Random pinning in a harmonic face-centred cubic lattice: the zero-point energy

Atoms of mass 1 on the infinite face-centred cubic lattice have one displacement x each. A site has 12 neighbours. A bond costs ½K(x_i − x_j)², with K = 1, and each site has a tether 2x². Independently, with probability 1/2, each tether is removed.
Bound the quantum ground-state energy per atom, e, with ħ = 1.

Bounds and ranges, including those in percent, are rounded outwards (lower ends down, upper ends up). Gaps and other percentages come from the printed bounds.

Let ξ = 1 or 0 be the factor on a tether's stiffness, so that ξ_k = ⟨ξᵏ⟩ = 1/2 for every k ≥ 1. With D the force-constant matrix in mass-weighted coordinates, e = ½ tr √D per atom. This is 1.985740 to 1.985741 if every ξ = 1, and 1.706606 to 1.706628 if every ξ = 0. It is jointly concave in the ξ's and, as a trace norm, jointly convex in their square roots. By Jensen's inequality, the uniform crystal with ξ = 1/2 gives e ≤ 1.8526, and that with ξ = 1/4 = ⟨√ξ⟩² gives e ≥ 1.7815. Raising one ξ lowers D^(−1/2), and with it the slope of e in any other, so e is also concave in the probability. Two pure domains thus give e ≥ 1/2 × 1.985740 + 1/2 × 1.706606 ≥ 1.8461.

At most μ₀ = 1 mode per atom can have ω > 0. The moments μ_k = tr Dᵏ per atom are sums over closed walks on the atoms. Staying has the weight (12 + 4ξ)/m, and stepping along a bond −K/m. Using one tether j times brings a factor ξ_j:
μ₁ = 12 + 4ξ₁ = 14
μ₂ = 156 + 96ξ₁ + 16ξ₂ = 212
μ₃ = 2112 + 1872ξ₁ + 576ξ₂ + 64ξ₃ = 3368
μ₄ = 29340 + 33792ξ₁ + 14592ξ₂ + 384ξ₁² + 3072ξ₃ + 256ξ₄ = 55292

Now 2e sums ω over the modes, and μ_k sums ω²ᵏ. By Hölder's inequality, e ≤ ½√(μ₀μ₁) ≤ 1.8709 and e ≥ ½√(μ₁³/μ₂) ≥ 1.7988. Polynomials that are nonnegative for ω ≥ 0 and have no odd power beyond ω, summed over the modes, do better:
(ω − 3)²(ω − 4)²(ω² + 14ω + 61) = ω⁶ − 62ω⁴ + 2245ω² − 8232ω + 8784 ≥ 0, so 16464e ≤ 8784μ₀ + 2245μ₁ − 62μ₂ + μ₃, or e ≤ 1.8488.
ω(ω − 3)²(ω − 4)²(61ω³ + 854ω² + 4309ω + 8232) = 61ω⁸ − 3194ω⁶ + 64621ω⁴ − 762480ω² + 1185408ω ≥ 0, so 2370816e ≥ 762480μ₁ − 64621μ₂ + 3194μ₃ − 61μ₄, or e ≥ 1.8388.

Such polynomials with n double roots need the moments up to μ_2n, and the best roots are Gauss nodes. The moments are exact, from an expansion in the fluctuations of ξ with the listed number of terms.
n | μ_2n/μ_(2n−1) | terms | e ≥ | e ≤ | gap/upper bound | seconds from n − 1 to n
2 | 16.4 | 80 | 1.8407 | 1.8487 | 0.43% | 0.005
3 | 17.1 | 412 | 1.84575 | 1.84724 | 0.081% | 0.01
4 | 17.6 | 2084 | 1.84671 | 1.84707 | 0.019% | 0.03
5 | 17.9 | 10228 | 1.846941 | 1.847032 | 0.0049% | 0.2
6 | 18.1 | 49476 | 1.847000 | 1.847026 | 0.0014% | 0.6
7 | 18.3 | 236704 | 1.847016 | 1.847024 | 0.00043% | 3
In all, 1.847016 ≤ e ≤ 1.847024.

The random mixture lies 0.045% to 0.047% above two pure domains. At other probabilities, with n = 7:
probability | μ₁ | μ₂ | e ≥ | e ≤ | excess over domains
0.1 | 15.6 | 256.8 | 1.958092 | 1.958094 | 0.013% to 0.014%
0.25 | 15 | 240 | 1.916536 | 1.916538 | 0.029% to 0.031%
0.75 | 13 | 184 | 1.777081 | 1.777119 | 0.037% to 0.042%
0.9 | 12.4 | 167.2 | 1.734828 | 1.734928 | 0.016% to 0.024%